BH₃⁷⁺ as a triangle with a tail: a lower bound from the local energy of a combination of Slater functions

An electron moves around these fixed nuclei, with positions (x, y, z) in bohr:
  1: charge 5 at (0.003, 0, 0)
  2: charge 1 at (−0.516, 0.3, 0)
  3: charge 1 at (−0.516, −0.3, 0)
  4: charge 1 at (0.617, 0, 0)
E is the ground-state energy. In atomic units, without the constant repulsion between the nuclei, H = −∇²/2 + V, where V is the sum over the nuclei of −(charge)/(distance from the nucleus). Write Δ for ∇².
A variational calculation with many Gaussians gives E ≈ −17.457 (computed). The task is to prove a lower bound without a basis set.

Terms that are alike share a coefficient, and are written as sums:
  Σ is over all the nuclei
  Σ_A is over nucleus 1
  Σ_B is over nuclei 2 and 3
  Σ_K is over the pairs (1, 2) and (1, 3), 0.60 apart
  Σ_L is over the pair (1, 4), 0.61 apart
  Σ_M is over the pair (2, 3), 0.60 apart
  Σ_T is over the triple (1, 2, 3)
Inside a sum, a, b and d are the electron's distances from the first, second and third nucleus. So |∇a| = 1 and Δa = 2/a, and c = ∇a·∇b is the cosine of the angle between the directions to the two nuclei. Also r² = x² + y² + z².

For a positive function P, which may have cusps but no kink across a surface, the local energy of φ = P is
  W = Hφ/φ = V − ΔP/(2P).
For any state ψ, integration by parts gives ⟨ψ|H − W|ψ⟩ = ∫|∇ψ − ψ∇φ/φ|²/2 ≥ 0, so E ≥ inf W (Barta's inequality). If P is a linear combination of fixed functions, W ≥ a given bound is one linear constraint on the coefficients for each point, so the best bound comes from linear programs, and needs no integrals. Only a few constraints are active. Adding a multiple of f to P changes W at the rate ((V − W)f − Δf/2)/P. The sum of these rates, weighted by the active constraints' Lagrange multipliers, is the rate at which the best bound starts to change, so it gives the coefficient's sign. The exception is an f that outgrows P far away, as a negative coefficient would then make P negative. Limits are for ε → 0⁺. Where W diverges, the constraint is that its leading coefficient is not negative, and the rates are those of that coefficient. The rates use the printed coefficients. Multipliers and optimized values are only computed. The multipliers add up to 1, apart from those where W diverges, and negligible ones are left out. “Proved” means that P > 0 and W ≥ the bound were verified for all configurations by interval arithmetic on boxes, with 1/r as a coordinate far away, and with each pole bounded through its coefficient. Proved bounds are rounded down, and the gaps and their percentages come from the bounds and E as printed.

Far away, W tends to −k²/2 if P falls off as exp(−kr), so the bound can only approach E if k ≤ √(−2E) ≈ 5.91. Start with equal orbitals on all the nuclei, P = Σ(exp(−5.6a)). At a nucleus, W has a pole with coefficient 5.6/P minus the charge. For one nucleus of each kind:
  nucleus 1: P ≈ 1.102, coefficient 0.082
  nucleus 2: P ≈ 1.071, coefficient 4.229
  nucleus 4: P ≈ 1.035, coefficient 4.411
No pole is negative, and E ≥ −24.2 is proved, which leaves a gap of 6.7 to the computed E. W is lowest at (−0.18, 0, 0), 0.18 from nucleus 1, which is constraint (1).

Each new term comes from a scan of simple ones, with exponents and constants sized from the variational calculation. Every candidate in turn is added, with all the coefficients roughly optimized, and is set aside if that fails or makes them very large. One of the rest is picked by how close its bound comes to the computed E, with a penalty for a long formula. The other candidates shown are sampled afterwards, favouring those that gain, but leaving out any that beat it or nearly tie. Pairs of the candidates shown are tried too, though some may be skipped. A pair is kept only if it looks clearly better than those tried that include the term picked and have no tiny coefficient. The search also tries dropping a term that it added earlier. These tries are reported only when they are adopted.

Round 1. About 120 candidates are tried for a term βf, including these:
  f = Σ_L((b − a) exp(−5.6b)), Δf = Σ_L((−2/a + 2/b − 11.2(b − a)/b + 11.2(c − 1) + 31.36(b − a)) exp(−5.6b)).
  f = Σ_B(a exp(−10a)), Δf = Σ_B((2/a − 40 + 100a) exp(−10a)).
  f = Σ_L((a − b)² exp(−2.8a − 2.8b)), Δf = Σ_L((4(a − b)/a − 5.6(a − b)²/a − 4(a − b)/b − 5.6(a − b)²/b + 4(1 − c) + 15.68(1 + c)(a − b)²) exp(−2.8a − 2.8b)).
  f = Σ_A(exp(−5.6a)), Δf = Σ_A((31.36 − 11.2/a) exp(−5.6a)).
With all the coefficients optimized again:
  f | rate at (1) | best β | bound
  Σ_L((b − a) exp(−5.6b)) | −0.14 | −0.62 | −24.0
  Σ_B(a exp(−10a)) | −0.36 | −6.1 | −21.7
  Σ_L((a − b)² exp(−2.8a − 2.8b)) | 0.36 | 1.3 | −23.7
  Σ_A(exp(−5.6a)) | 4.1 | 8.9 | −20.8
Keep Σ_A(exp(−5.6a)), so that P = Σ(exp(−5.6a)) + β Σ_A(exp(−5.6a)).
With β = 9, E ≥ −20.8 is proved, which leaves a gap of 3.3.
At the optimum, the active constraint is:
  (1) (−0.35, 0, 0), 0.34 from nuclei 2 and 3: multiplier 1

Round 2. About 120 candidates are tried for a term γf, including these:
  f = Σ_A(exp(−10a)), Δf = Σ_A((100 − 20/a) exp(−10a)).
  f = Σ_K(a exp(−5.6b)), Δf = Σ_K((2/a − 11.2a/b + 31.36a − 11.2c) exp(−5.6b)). It outgrows P far away, so γ ≥ 0.
  f = Σ_K(a² exp(−5.6b)), Δf = Σ_K((6 − 11.2a²/b + 31.36a² − 22.4ac) exp(−5.6b)). It outgrows P far away, so γ ≥ 0.
  f = exp(−5.6√(0.2 + r²)), Δf = (31.36r²/(0.2 + r²) + 5.6r²/((0.2 + r²)√(0.2 + r²)) − 16.8/√(0.2 + r²)) exp(−5.6√(0.2 + r²)).
  f = Σ_K(exp(−1.12a − 4.48b)), Δf = Σ_K((−2.24/a − 8.96/b + 1.2544(17 + 8c)) exp(−1.12a − 4.48b)).
With all the coefficients optimized again:
  f | rate at (1) | best γ | bound
  Σ_A(exp(−10a)) | −0.38 | −1.1 | −20.4
  Σ_K(a exp(−5.6b)) | −0.94 | no gain (meaning under about 1% of what is left to gain)
  Σ_K(a² exp(−5.6b)) | −0.85 | no gain
  exp(−5.6√(0.2 + r²)) | 0.17 | 18 | −19.2
  Σ_K(exp(−1.12a − 4.48b)) | 1.3 | 2.4 | −19.6
Keep exp(−5.6√(0.2 + r²)), so that P = Σ(exp(−5.6a)) + β Σ_A(exp(−5.6a)) + γ exp(−5.6√(0.2 + r²)).
With γ = 20 and β = 14.2, E ≥ −19.18 is proved, which leaves a gap of 1.7.
At the optimum, the active constraints are:
  (1) (−0.4, 0, 0), 0.32 from nuclei 2 and 3: multiplier 0.87
  (2) (−0.05, 0, 0), 0.053 from nucleus 1: multiplier 0.13

Round 3. About 120 candidates are tried for a term δf, including these:
  f = Σ_K((b² − a²) exp(−10b)), Δf = Σ_K((20a²/b − 60b − 100a² + 40ac + 100b²) exp(−10b)).
  f = x² exp(−5.6√(0.2 + r²))/(0.2 + r²), Δf = (2/(0.2 + r²) − 39.2x²/((0.2 + r²)√(0.2 + r²)) − 14x²/(0.2 + r²)² + 31.36r²x²/(0.2 + r²)² + 28r²x²/((0.2 + r²)²√(0.2 + r²)) + 8r²x²/(0.2 + r²)³) exp(−5.6√(0.2 + r²)).
  f = x² exp(−5.6√(0.05 + r²))/(0.05 + r²), Δf = (2/(0.05 + r²) − 39.2x²/((0.05 + r²)√(0.05 + r²)) − 14x²/(0.05 + r²)² + 31.36r²x²/(0.05 + r²)² + 28r²x²/((0.05 + r²)²√(0.05 + r²)) + 8r²x²/(0.05 + r²)³) exp(−5.6√(0.05 + r²)).
  f = Σ_K(exp(−2.8a − 2.8b)), Δf = Σ_K((−5.6/a − 5.6/b + 15.68(1 + c)) exp(−2.8a − 2.8b)).
With all the coefficients optimized again:
  f | rates at (1), (2) | weighted sum | best δ | bound
  Σ_K((b² − a²) exp(−10b)) | 0.32, −0.013 | 0.28 | 1.2 | −18.89
  x² exp(−5.6√(0.2 + r²))/(0.2 + r²) | 0.14, −0.031 | 0.12 | 24 | −18.31
  x² exp(−5.6√(0.05 + r²))/(0.05 + r²) | 0.44, −0.27 | 0.35 | 1.9 | −18.65
  Σ_K(exp(−2.8a − 2.8b)) | 1.0, −0.66 | 0.78 | 1.2 | −18.39
Keep x² exp(−5.6√(0.2 + r²))/(0.2 + r²), so that P = Σ(exp(−5.6a)) + β Σ_A(exp(−5.6a)) + γ exp(−5.6√(0.2 + r²)) + δx² exp(−5.6√(0.2 + r²))/(0.2 + r²).
With δ = 20, γ = 20 and β = 22, E ≥ −18.32 is proved, which leaves a gap of 0.86.
At the optimum, the active constraints are:
  (1) (−0.09, 0.14, 0), 0.17 from nucleus 1: multiplier 0.74
  (2) (−0.31, 0.25, 0), 0.21 from nucleus 2: multiplier 0.26

Round 4. So far k = 5.6. Try other values in P = Σ(exp(−ka)) + β Σ_A(exp(−ka)) + γ exp(−k√(0.2 + r²)) + δx² exp(−k√(0.2 + r²))/(0.2 + r²), optimizing the coefficients for each:
  k = 4.2: −19.13
  k = 4.7: set aside (meaning that the optimization failed, or made a coefficient far larger)
  k = 5.1: −18.32
  k = 5.5: set aside
  k = 5.6: −18.31
  k = 5.9: set aside
So k stays at 5.6.

Round 5. About 120 candidates are tried for a term ηf, including these:
  f = Σ_K(a exp(−5.6b)). It outgrows P far away, so η ≥ 0.
  f = Σ_M((a² − b²) exp(−10a) + (b² − a²) exp(−10b)), Δf = Σ_M((−60a + 20b²/a + 100a² − 100b² + 40bc) exp(−10a) + (20a²/b − 60b − 100a² + 40ac + 100b²) exp(−10b)).
  f = x exp(−5.6√(0.2 + r²))/(0.2 + r²), Δf = (−28x/((0.2 + r²)√(0.2 + r²)) − 10x/(0.2 + r²)² + 31.36r²x/(0.2 + r²)² + 28r²x/((0.2 + r²)²√(0.2 + r²)) + 8r²x/(0.2 + r²)³) exp(−5.6√(0.2 + r²)).
  f = Σ_M((a² − b²) exp(−15a) + (b² − a²) exp(−15b)), Δf = Σ_M((−90a + 30b²/a + 225a² − 225b² + 60bc) exp(−15a) + (30a²/b − 90b − 225a² + 60ac + 225b²) exp(−15b)).
  f = Σ_A(exp(−10a)).
  f = Σ_B(exp(−5.6a)/(0.3 + a)), Δf = Σ_B((−11.2/(a(0.3 + a)) + 31.36/(0.3 + a) − 2/(a(0.3 + a)²) + 11.2/(0.3 + a)² + 2/(0.3 + a)³) exp(−5.6a)).
  f = Σ_K(exp(−5.6a − 2.8b)), Δf = Σ_K((−11.2/a − 5.6/b + 7.84(5 + 4c)) exp(−5.6a − 2.8b)).
With all the coefficients optimized again:
  f | rates at (1), (2) | weighted sum | best η | bound
  Σ_K(a exp(−5.6b)) | −0.13, −0.37 | −0.19 | no gain
  Σ_M((a² − b²) exp(−10a) + (b² − a²) exp(−10b)) | 0.012, 0.14 | 0.045 | 1.0 | −18.27
  x exp(−5.6√(0.2 + r²))/(0.2 + r²) | −0.070, −0.11 | −0.080 | −3.5 | −18.03
  Σ_M((a² − b²) exp(−15a) + (b² − a²) exp(−15b)) | 0.0023, 0.20 | 0.054 | 0.61 | −18.28
  Σ_A(exp(−10a)) | −0.13, −0.13 | −0.13 | −1.4 | −18.17
  Σ_B(exp(−5.6a)/(0.3 + a)) | −0.36, 0.42 | −0.16 | −0.13 | −18.29
  Σ_K(exp(−5.6a − 2.8b)) | 0.15, 0.28 | 0.18 | 3.0 | −17.99
Keep Σ_K(exp(−5.6a − 2.8b)), so that P = Σ(exp(−5.6a)) + β Σ_A(exp(−5.6a)) + γ exp(−5.6√(0.2 + r²)) + δx² exp(−5.6√(0.2 + r²))/(0.2 + r²) + η Σ_K(exp(−5.6a − 2.8b)).
With η = 3, δ = 20, γ = 28 and β = 28, E ≥ −18 is proved, which leaves a gap of 0.54.
At the optimum, the active constraints are:
  (1) (0.02, 0.17, 0), 0.17 from nucleus 1: multiplier 0.7
  (2) (−0.51, 0, 0), 0.30 from nuclei 2 and 3: multiplier 0.23
  (3) (−0.21, 0.4, 0), 0.32 from nucleus 2: multiplier 0.07

Round 6. About 120 candidates are tried for a term ζf, including these:
  f = Σ_K(ab exp(−5a − 5b)), Δf = Σ_K((2a/b + 2b/a − 10a(2 + c) − 10b(2 + c) + 2c + 50ab(1 + c)) exp(−5a − 5b)).
  f = Σ_L((a − b)² exp(−2.8a − 2.8b)).
  f = Σ_M((a − b)² exp(−2.8a − 2.8b)), Δf = Σ_M((4(a − b)/a − 5.6(a − b)²/a − 4(a − b)/b − 5.6(a − b)²/b + 4(1 − c) + 15.68(1 + c)(a − b)²) exp(−2.8a − 2.8b)).
  f = Σ_K(exp(−2.8a − 2.8b)).
  f = Σ_T(abd exp(−1.9a − 1.9b − 1.9d)).
  f = Σ_M(b exp(−5.6a) + a exp(−5.6b)), Δf = Σ_M((2/b − 11.2b/a + 31.36b − 11.2c) exp(−5.6a) + (2/a − 11.2a/b + 31.36a − 11.2c) exp(−5.6b)). It outgrows P far away, so ζ ≥ 0.
  f = Σ_B(a exp(−5.6a)), Δf = Σ_B((2/a − 22.4 + 31.36a) exp(−5.6a)). It outgrows P far away, so ζ ≥ 0.
With all the coefficients optimized again:
  f | rates at (1), (2), (3) | weighted sum | best ζ | bound
  Σ_K(ab exp(−5a − 5b)) | −0.00072, 0.024, 0.014 | 0.0060 | 21 | −17.86
  Σ_L((a − b)² exp(−2.8a − 2.8b)) | 0.010, −0.0045, −0.00066 | 0.0059 | 6.5 | −17.95
  Σ_M((a − b)² exp(−2.8a − 2.8b)) | −0.0026, −0.24, 0.015 | −0.056 | −0.25 | −17.98
  Σ_K(exp(−2.8a − 2.8b)) | −0.072, 0.53, 0.31 | 0.093 | 1.0 | −17.90
  Σ_T(abd exp(−1.9a − 1.9b − 1.9d)) | −0.0082, 0.0074, 0.0097 | −0.0034 | no gain
  Σ_M(b exp(−5.6a) + a exp(−5.6b)) | −0.062, −0.96, 0.22 | −0.25 | no gain
  Σ_B(a exp(−5.6a)) | −0.045, 0.41, 0.16 | 0.074 | 1.5 | −17.91
Keep Σ_K(ab exp(−5a − 5b)), so that P = Σ(exp(−5.6a)) + β Σ_A(exp(−5.6a)) + γ exp(−5.6√(0.2 + r²)) + δx² exp(−5.6√(0.2 + r²))/(0.2 + r²) + η Σ_K(exp(−5.6a − 2.8b)) + ζ Σ_K(ab exp(−5a − 5b)).
With ζ = 20, η = 2.4, δ = 10, γ = 20 and β = 22.5, E ≥ −17.88 is proved, which leaves a gap of 0.42.

In all, P = Σ(exp(−5.6a)) + 22.5 Σ_A(exp(−5.6a)) + 20 exp(−5.6√(0.2 + r²)) + 10x² exp(−5.6√(0.2 + r²))/(0.2 + r²) + 2.4 Σ_K(exp(−5.6a − 2.8b)) + 20 Σ_K(ab exp(−5a − 5b))
gives E ≥ −17.88. The gap is 2.4% of the binding energy, −E.